Four particles of charge −1 and one of charge 3 in a parabolic dot, at coupling 0.1

In the 3D continuum and in oscillator units, H = Σ (pᵢ² + rᵢ²)/2 + 0.1Σ qᵢqⱼ/rᵢⱼ, with each pair counted once, q = −1 for four particles and q = 3 for one, and no exchange symmetry imposed. Bound the lowest energy E.

Final and intermediate bounds are rounded outwards (lower ones down, upper ones up). Gaps come from the printed numbers.

1. Hall and Post's identity. Σ pᵢ² = ((Σ pᵢ)² + Σ (pᵢ − pⱼ)²)/5, and the same holds for positions. A pair has r = rᵢⱼ, −i∇ = (pᵢ − pⱼ)/2 and g = (5/2)qᵢqⱼ times the coupling. H is the centre of mass, at 3/2, plus 2/5 of a sum over pairs of h = −∇² + r²/4 + g/r, with g = 0.25 for six −− pairs and −0.75 for four +− pairs. Replacing each h by its lowest level bounds E from below. That is an s level, so only s levels count here. At g = 0 the first two are 3/2 and 7/2. In the first, ⟨1/r⟩ = √(2/π), which is between 0.79788 and 0.79789, ⟨r⟩ is twice that, and 1/r has the variance 1 − 2/π < 0.3634.

2. Shared kinetic energy and Bazley. An attraction can take a share t of the kinetic energy, which makes a hydrogen atom at −g²/(4t) and leaves an oscillator scaled by √(1 − t). By Cauchy–Schwarz, a repulsion lifts the lowest level by at least g/⟨r⟩, up to the next s level (Bazley).
g = 0.25: h ≥ 1.5 + min(0.25/(2·0.79789), 2) ≥ 1.65666
g = −0.75: h ≥ 1.5·√0.6 − 0.75²/(4·0.4) ≥ 0.81033
So E ≥ 3/2 + 2.4·1.65666 + 1.6·0.81033 ≥ 6.7725.

3. Temple's inequality. In the ground state at g = 0, h has the mean 3/2 + g√(2/π) and the variance g²(1 − 2/π). If the mean is below the second s level, the lowest is at least mean − variance/(second − mean). A repulsion only raises levels, and for an attraction, Weyl's inequality bounds the second s level by the oscillator's second plus the atom's first.
g = 0.25: the second s level is at least 3.5, and the mean is between 1.69947 and 1.69948, so h ≥ 1.69947 − 0.3634·0.25²/(3.5 − 1.69948) ≥ 1.68685.
g = −0.75: the second s level is at least 3.5·√0.74 − 0.75²/(4·0.26) ≥ 2.469, and the mean is between 0.90158 and 0.90159, so h ≥ 0.90158 − 0.3634·0.75²/(2.469 − 0.90159) ≥ 0.77116, and step 2's value stays.
So E ≥ 3/2 + 2.4·1.68685 + 1.6·0.81033 ≥ 6.8449.

4. A squeezed Gaussian. Any state's mean energy bounds E from above. Take the ground state without charges, and multiply the variance of each relative (Jacobi) mode by some u, which makes its energy 0.75(u + 1/u). A pair whose variance is multiplied by s has ⟨1/r⟩ = √(2/π)/√s. A like pair has its group's factor. The variance of a +− pair comes from each particle's offset from its group's centre, with the share (n − 1)/(2n) for a group of n, and the rest from the centres' separation. Take u = 1 for the three modes within the negative charges and 0.82 for the motion of one sign against the other. A +− pair's variance is then multiplied by 3/8 + (5/8)·0.82 = 0.8875.
The relative oscillators give 0.75·(3·(1 + 1) + 0.82 + 1/0.82) ≤ 6.02964, and the charges 0.1·√(2/π)·(6 − 12/√0.8875) ≤ −0.53760. So E ≤ 3/2 + 6.02964 − 0.53760 ≤ 6.9921.

Result: 6.8449 ≤ E ≤ 6.9921. Relative to the attraction in the free ground state, 4·0.3·√(2/π) ≈ 0.957, the gaps are 22.9% (shared kinetic energy and Bazley) and 15.4% (Temple). So the charges lower the energy from 15/2.

Second case. H = Σ (pᵢ² + rᵢ²)/2 + 0.13Σ qᵢqⱼ/rᵢⱼ, with each pair counted once, q = −1 for four particles and q = 3 for one, and no exchange symmetry imposed.

1. Hall and Post's identity. H is the centre of mass, at 3/2, plus 2/5 of a sum over pairs of h = −∇² + r²/4 + g/r, with g = 0.325 for six −− pairs and −0.975 for four +− pairs.

2. Shared kinetic energy and Bazley.
g = 0.325: h ≥ 1.5 + min(0.325/(2·0.79789), 2) ≥ 1.70366
g = −0.975: h ≥ 1.5·√0.5 − 0.975²/(4·0.5) ≥ 0.58534
So E ≥ 3/2 + 2.4·1.70366 + 1.6·0.58534 ≥ 6.5253.

3. Temple's inequality.
g = 0.325: the second s level is at least 3.5, and the mean is between 1.75931 and 1.75932, so h ≥ 1.75931 − 0.3634·0.325²/(3.5 − 1.75932) ≥ 1.73725.
g = −0.975: the second s level is at least 3.5·√0.67 − 0.975²/(4·0.33) ≥ 2.144, and the mean is between 0.72206 and 0.72207, so h ≥ 0.72206 − 0.3634·0.975²/(2.144 − 0.72207) ≥ 0.47911, and step 2's value stays.
So E ≥ 3/2 + 2.4·1.73725 + 1.6·0.58534 ≥ 6.6059.

4. A squeezed Gaussian. Take u = 1 for the three modes within the negative charges and 0.78 for the motion of one sign against the other. A +− pair's variance is then multiplied by 3/8 + (5/8)·0.78 = 0.8625.
The relative oscillators give 0.75·(3·(1 + 1) + 0.78 + 1/0.78) ≤ 6.04654, and the charges 0.13·√(2/π)·(6 − 12/√0.8625) ≤ −0.71789. So E ≤ 3/2 + 6.04654 − 0.71789 ≤ 6.8287.

Result: 6.6059 ≤ E ≤ 6.8287. Relative to the attraction in the free ground state, 4·0.39·√(2/π) ≈ 1.24, the gaps are 24.5% (shared kinetic energy and Bazley) and 18.0% (Temple). So the charges lower the energy from 15/2.

Third case. H = Σ (pᵢ² + rᵢ²)/2 + 0.19Σ qᵢqⱼ/rᵢⱼ, with each pair counted once, q = −1 for four particles and q = 3 for one, and no exchange symmetry imposed.

1. Hall and Post's identity. H is the centre of mass, at 3/2, plus 2/5 of a sum over pairs of h = −∇² + r²/4 + g/r, with g = 0.475 for six −− pairs and −1.425 for four +− pairs.

2. Shared kinetic energy and Bazley.
g = 0.475: h ≥ 1.5 + min(0.475/(2·0.79789), 2) ≥ 1.7976
g = −1.425: h ≥ 1.5·√0.4 − 1.425²/(4·0.6) ≥ 0.1025
So E ≥ 3/2 + 2.4·1.7976 + 1.6·0.1025 ≥ 5.978.

3. Temple's inequality.
g = 0.475: the second s level is at least 3.5, and the mean is between 1.8789 and 1.8790, so h ≥ 1.8789 − 0.3634·0.475²/(3.5 − 1.8790) ≥ 1.8283.
g = −1.425: the second s level is at least 3.5·√0.54 − 1.425²/(4·0.46) ≥ 1.468, and the mean is between 0.3630 and 0.3631, so h ≥ 0.3630 − 0.3634·1.425²/(1.468 − 0.3631) ≥ −0.3049, and step 2's value stays.
So E ≥ 3/2 + 2.4·1.8283 + 1.6·0.1025 ≥ 6.051.

4. A squeezed Gaussian. Take u = 1 for the three modes within the negative charges and 0.7 for the motion of one sign against the other. A +− pair's variance is then multiplied by 3/8 + (5/8)·0.7 = 0.8125.
The relative oscillators give 0.75·(3·(1 + 1) + 0.7 + 1/0.7) ≤ 6.0965, and the charges 0.19·√(2/π)·(6 − 12/√0.8125) ≤ −1.1086. So E ≤ 3/2 + 6.0965 − 1.1086 ≤ 6.488.

Result: 6.051 ≤ E ≤ 6.488. Relative to the attraction in the free ground state, 4·0.57·√(2/π) ≈ 1.82, the gaps are 28.0% (shared kinetic energy and Bazley) and 24.0% (Temple). So the charges lower the energy from 15/2.